The best shape of cluster for the extended Hubbard model on the sawtooth chain at n = 1/3

Spin-½ electrons move on an infinite one-dimensional lattice with sites A and B in each cell. Each cell's bonds, with the far end's cell offset in brackets, are of two types:
  α (base): A–A(1), with t = 1
  β (teeth): A–B, B–A(1), with t = 2
Coordination numbers are 4 for A, and 2 for B.

  H = Σ_bonds [−t T_ij + V n_i n_j] + Σ_sites U d_i,

with T_ij = Σ_σ (c†_iσ c_jσ + h.c.), n_i = n_i↑ + n_i↓ and d_i = n_i↑ n_i↓. Here V = 3 and U = 8. There are n = 1/3 electrons per site, or 2/3 per cell, and e is the ground-state energy per site.

Which of these clusters of five sites gives the highest lower bound on e? Sites are named by position, so B1 is site B of cell 1.
  (a) A0 A1 A2 A3 B3
  (b) B0 A1 A2 A3 B3
  (c) A0 B0 A1 A2 A3
  (d) A0 A1 B1 A2 A3
  (e) A0 B0 A1 A2 B2
  (f) A0 A1 B1 A2 B2
  (g) B0 A1 B1 A2 B2
  (h) A0 B0 A1 B1 A2

Bounds are rounded outwards (lower ones down, upper ones up), and a tiny safety margin can shift even round values. Gaps come from the printed numbers.

Averaging a ground state over the lattice's symmetries keeps its energy and gives equivalent terms equal means. So if a cluster operator h has the same total coefficient, for each type of term, as one cell of H − μ Σ n_i, then 2e − (2/3)μ = ⟨h⟩, which is at least the lowest level λ of h over all sectors of particle number and Sᶻ. Each bound has its own best μ, and a cluster's means refer to a mixture of the lowest states of h with the right density. A cell has one α bond and two β bonds, so with the sites numbered as listed, equal weights are:
cluster | bonds | shape | weight of a bond (α, β) | of a site (A, B)
(a) | α 12 23 34, β 45 | path | 1/3, 2 | 1/4, 1
(b) | α 23 34, β 12 45 | path | 1/2, 1 | 1/3, 1/2
(c) | α 13 34 45, β 12 23 | triangle, two dangling sites | 1/3, 1 | 1/4, 1
(d) | α 12 24 45, β 23 34 | triangle, two dangling sites | 1/3, 1 | 1/4, 1
(e) | α 13 34, β 12 23 45 | triangle, two dangling sites | 1/2, 2/3 | 1/3, 1/2
(f) | α 12 24, β 23 34 45 | triangle, two dangling sites | 1/2, 2/3 | 1/3, 1/2
(g) | α 24, β 12 23 34 45 | triangle, two dangling sites | 1, 1/2 | 1/2, 1/3
(h) | α 13 35, β 12 23 34 45 | two triangles | 1/2, 1/2 | 1/3, 1/2

Upper bounds come from trial states. Uncorrelated sites, filled at random so as to minimize just the on-site terms, have energy 0.5. A Hartree–Fock state in a tripled cell (local spins up to 0.21, hardly any net spin, densities that differ by up to 0.15 on equivalent sites) gives e ≤ −1.0988. Matrix-product states of bond dimension 16, 40 and 100 give e ≤ −1.1703, −1.1746 and −1.1752. A gap is the distance from a lower bound to −1.1752, relative to the energy 0.5 + 1.1752 = 1.6752 gained over the uncorrelated sites.

Each bound is at its best μ. N lists the particle numbers in one optimal mixture, with uncertified probabilities.
cluster | equal weights | optimized weights | gap | N | seconds
(a) | −2.0659 | −1.5569 | 23% | 1 (0.319), 2 (0.680), others (0.001) | 0.2
(b) | −1.7034 | −1.5283 | 21% | 1 (0.32), 2 (0.68) | <0.1
(c) | −1.5661 | −1.4209 | 15% | 1 (0.418), 2 (0.576), 3 (0.006) | 0.1
(d) | −1.5575 | −1.3890 | 13% | 1 (0.38), 2 (0.62) | 0.1
(e) | −1.4925 | −1.4013 | 13% | 1 (0.346), 2 (0.649), 3 (0.005) | 0.1
(f) | −1.4650 | −1.3398 | 9.8% | 1 (0.32), 2 (0.68) | 0.1
(g) | −1.3550 | −1.3214 | 8.7% | 1 (0.35), 2 (0.65) | <0.1
(h) | −1.3754 | −1.3162 | 8.4% | 1 (0.32), 2 (0.68) | <0.1

Cluster (h) is best after optimization, while with equal weights (g) is best. Here a cluster with more bonds always gives the better optimized bound. Reweighting helps (a) most, by 0.5090.

The weights of (a), at μ = −3.5, round to
  h = −0.04 T_12 − 0.74 T_23 − 0.22 T_34 − 4 T_45 − 0.05 d_1 + 3.95 d_2 + 6.29 d_3 − 2.19 d_4 + 8 d_5 + 0.18 n_1 n_2 − 0.12 n_2 n_3 + 2.94 n_3 n_4 + 6 n_4 n_5 + 0.01 n_1 + 0.39 n_2 − 0.13 n_3 + 3.23 n_4 + 3.5 n_5.
With 0, 1, 2, … electrons the lowest levels are about 0.00, −0.779, −0.781, −0.782, −0.53, 0.64, 4.96, 10.40, 19.86, 40.18, 66.00. The proved minimum gives e ≥ [−0.7816 − 3.5 × 2/3]/2 ≥ −1.5575. A separate certificate, not shown, has less rounded coefficients, and its own minimum over all particle numbers gives −1.5569.

The weights of (g), at μ = −1.9, round to
  h = −T_24 − 4(T_12 + T_45)/2 + 8(d_2 + d_4)/2 + 6.62(d_1 + d_5)/2 + 1.38 d_3 + 3 n_2 n_4 + 1.01(n_1 n_2 + n_4 n_5)/2 + 4.99(n_2 n_3 + n_3 n_4)/2 + 1.9(n_2 + n_4)/2 + 3.28(n_1 + n_5)/2 − 1.38 n_3.
The levels are about 0.00, −1.380, −1.380, −0.73, 0.30, 3.43, 7.23, 15.71, 26.28, 41.33, 59.60. The proved minimum gives e ≥ [−1.3801 − 1.9 × 2/3]/2 ≥ −1.3234. A separate certificate with less rounded coefficients gives −1.3214.

For (h), at μ = −1.83, h is the sum over rows of the coefficient times the average of the operators.
operators | equal share | mean at equal shares (uncertified) | optimized coefficient, rounded
T_ij on β bonds, total −4:
  T_12, T_45 | 1/2 | 0.63 | −0.58
  T_23, T_34 | 1/2 | 0.68 | −3.42
d_i on A, total 8:
  d_1, d_5 | 2/3 | 0.004 | 1.75
  d_3 | 1/3 | 0.03 | 6.25
n_i n_j on β bonds, total 6:
  n_1 n_2, n_4 n_5 | 1/2 | 0.01 | 1.69
  n_2 n_3, n_3 n_4 | 1/2 | 0.06 | 4.31
n_i on A, total 1.83:
  n_1, n_5 | 2/3 | 0.31 | −0.01
  n_3 | 1/3 | 0.41 | 1.84
The terms that leave no choice add −(T_13 + T_35)/2 + 8(d_2 + d_4)/2 + 3(n_1 n_3 + n_3 n_5)/2 + 1.83(n_2 + n_4)/2.
The levels are about 0.00, −1.413, −1.412, −0.54, 0.57, 2.99, 5.89, 11.85, 18.72, 36.11, 59.32. The proved minimum gives e ≥ [−1.4131 − 1.83 × 2/3]/2 ≥ −1.3166. A separate certificate with less rounded coefficients gives −1.3162. Equal weights let ⟨n_3⟩ exceed ⟨n_1⟩ by 0.10, and the optimum brings both to about 0.35.

The gap 0.1410 of (h) splits among the terms of H by the difference of their uncertified means:
term | coefficient per site | mean in the bound | in the best trial state | part of the gap
T_ij on α bonds | −0.5 | 0.63797 | 0.48769 | 0.075
T_ij on β bonds | −2 | 0.64329 | 0.60395 | 0.079
d_i on A | 4 | 0.01325 | 0.01092 | −0.009
d_i on B | 4 | 0.00578 | 0.00500 | −0.003
n_i n_j on α bonds | 1.5 | 0.06649 | 0.06341 | −0.005
n_i n_j on β bonds | 3 | 0.03785 | 0.03923 | 0.004

Two shapes can share H, each adding its own λ. Pairing (h) with (g) gives −1.3154, and pairing it with (a), (b), (c), (d), (e) or (f) gains nothing at this precision.

Result: −1.3154 ≤ e ≤ −1.1752, a gap of 8.4%. The lower bound comes from pairing (h) with (g), by a separate certificate that is not shown. The best mean-field energy found, −1.0988, is too high by 0.0764 to 0.2166.

With U and V set to zero, the optimized bounds become (a) −1.7078, (b) −1.7078, (c) −1.7078, (d) −1.7078, (e) −1.7078, (f) −1.7078, (g) −1.7078 and (h) −1.7078, so now (a), (b), (c), (d), (e), (f), (g) and (h) tie for best.